Replacing the long-range repulsion in a C₁₂H₁₂ non-Kekulé diradical with one hexagon by a short-range lower bound

The molecule is C₁₂H₁₂, with the SMILES [CH2]c1cccc([CH2])c1C=CC=C. Its 12 carbons, numbered in that order, have one π orbital each, and the 12 bonds are 1–2–…–7, 8–9–10–11–12, 2–8 and 6–8. The Hamiltonian is H = −t Σ hᵢⱼ + U Σ nᵢ↑nᵢ↓ + Σ Vᵢⱼ(nᵢ − 1)(nⱼ − 1), where hᵢⱼ = Σσ (c†ᵢσ cⱼσ + h.c.) hops along a bond. Here t = 2.4 eV and U = 11.26 eV. The geometry is idealized as flat, with bonds of 1.4 Å, regular rings, radial bonds from the rings and 120° angles in the chains; 6–8–9–10, 8–9–10–11 and 9–10–11–12 are trans. The last sum has each pair of atoms once. At r Å apart, Vᵢⱼ is Ohno's form U/√(1 + (Ur/14.4)²) rounded to 0.01 eV, which at the shortest distances gives 7.59 eV at 1.40 Å, 5.25 eV at 2.425 Å and 4.68 eV at 2.80 Å.

E₀ is the lowest energy of this finite Pariser–Parr–Pople model with 12 π electrons. How much of the repulsion can a short-range model keep, while staying below it as an operator?

Bounds are rounded outwards (lower ones down, upper ones up), and the uniform repulsion W is rounded down. Errors come from the printed numbers.

Up to one-body terms the repulsion is ½Σᵢⱼ Vᵢⱼnᵢnⱼ, with Vᵢᵢ = U. Some of its rows are:
atom 1: 11.26, 7.59, 5.25, 3.67, 3.28, 3.67, 2.87, 5.25, 4.68, 5.25, 3.67, 3.28
atom 2: 7.59, 11.26, 7.59, 5.25, 4.68, 5.25, 3.67, 7.59, 5.25, 4.68, 3.28, 2.77
atom 3: 5.25, 7.59, 11.26, 7.59, 5.25, 4.68, 3.28, 5.25, 3.67, 3.28, 2.51, 2.20
atom 4: 3.67, 5.25, 7.59, 11.26, 7.59, 5.25, 3.67, 4.68, 3.28, 2.77, 2.20, 1.92
atom 5: 3.28, 4.68, 5.25, 7.59, 11.26, 7.59, 5.25, 5.25, 3.67, 2.87, 2.31, 1.95
atom 6: 3.67, 5.25, 4.68, 5.25, 7.59, 11.26, 7.59, 7.59, 5.25, 3.67, 2.87, 2.31

Put xᵢ = nᵢ − 1, so that Σxᵢ = 0; all eigenvalues below are on such neutral vectors. If V − W is positive semidefinite on them, dropping ½x·(V − W)x can only lower the energy. This is Onsager's argument, and it leaves the repulsion W and a one-body potential. The simpler model's ground state, tried in the full H, also gives an upper bound. A uniform on-site W can be as large as V's least eigenvalue, 1.653 eV, whose charge pattern is (0.11, −0.44, 0.27, −0.25, 0.27, −0.45, 0.13, 0.54, −0.25, 0.09, −0.02, −0.02). With W = 1.65 eV, the dropped term's mean in H's numerical ground state is spread over V's eigenvectors as follows.

eigenvalue v | ⟨x²⟩ along it | ½(v − 1.65)⟨x²⟩
1.653 | 0.7241 | 0.001
2.357 | 0.6325 | 0.224
2.510 | 0.5590 | 0.240
2.648 | 0.5647 | 0.282
3.611 | 0.5052 | 0.495
4.983 | 0.3173 | 0.529
5.311 | 0.3182 | 0.582
6.944 | 0.1973 | 0.522
11.032 | 0.1416 | 0.664
12.845 | 0.1145 | 0.641
19.930 | 0.0512 | 0.468

A small semidefinite program then chooses, for each of three ranges, a W that is positive semidefinite on neutral vectors and makes that mean nearly least, and V − W ⪰ 0 is checked exactly after rounding. The longest-ranged W is not shown. The table has each entry where some W isn't 0.

atom or pair | V | W on-site | W up to one bond
1 | 11.26 | 4.18 | 5.33
2 | 11.26 | 0.69 | 3.92
3 | 11.26 | 2.93 | 4.32
4 | 11.26 | 1.09 | 5.79
5 | 11.26 | 3.22 | 4.59
6 | 11.26 | 0.18 | 3.81
7 | 11.26 | 5.34 | 4.67
8 | 11.26 | 1.61 | 4.62
9 | 11.26 | 2.13 | 4.07
10 | 11.26 | 2.17 | 2.62
11 | 11.26 | 1.44 | 5.66
12 | 11.26 | 4.72 | 7.50
1–2 | 7.59 | 0 | 1.56
2–3 | 7.59 | 0 | 1.10
2–8 | 7.59 | 0 | 1.39
3–4 | 7.59 | 0 | 2.03
4–5 | 7.59 | 0 | 2.02
5–6 | 7.59 | 0 | 1.23
6–7 | 7.59 | 0 | 1.10
6–8 | 7.59 | 0 | 1.38
8–9 | 7.59 | 0 | 1.58
9–10 | 7.59 | 0 | 0.70
10–11 | 7.59 | 0 | 0.92
11–12 | 7.59 | 0 | 3.25

Each interacting model's energy is certified by Barta's inequality in Lieb's cone of spin-reflection-positive states, in about 5.7 s. The best determinant found, with Sᶻ = 1, gives −23.589 eV, which is 1.344 eV above the last row's upper bound. Errors are measured from that bound, as shares of this correlation energy.

W | largest eigenvalue of V − W | dropped term's mean in H's state | Σ⟨nᵢ↑nᵢ↓⟩ in the simpler model | E₀ ≥ | E₀ ≤ | lower bound's error
none (Hartree) | 19.93 | 8.052 | degenerate | −34.918 | – | 743%
uniform on-site | 18.28 | 4.648 | 2.53 | −30.491 | −23.732 | 414%
on-site | 17.57 | 3.490 | 2.34 | −29.028 | −24.142 | 305%
up to one bond | 12.24 | 1.571 | 2.22 | −26.661 | −24.742 | 129%
up to two bonds | 7.66 | 0.831 | 2.14 | −25.819 | −24.872 | 66%
all of V | 0.00 | 0.000 | 2.06 | −24.934 | −24.933 | –

Cutting V off in the fluctuations x, while keeping the one-body potential, isn't safe. Taking U alone or U and the bonds' Vᵢⱼ as W leaves least eigenvalues of −9.61 and −11.45 eV in V − W, and gives energies of about −14.373 and −30.389 eV, the first of which is above E₀.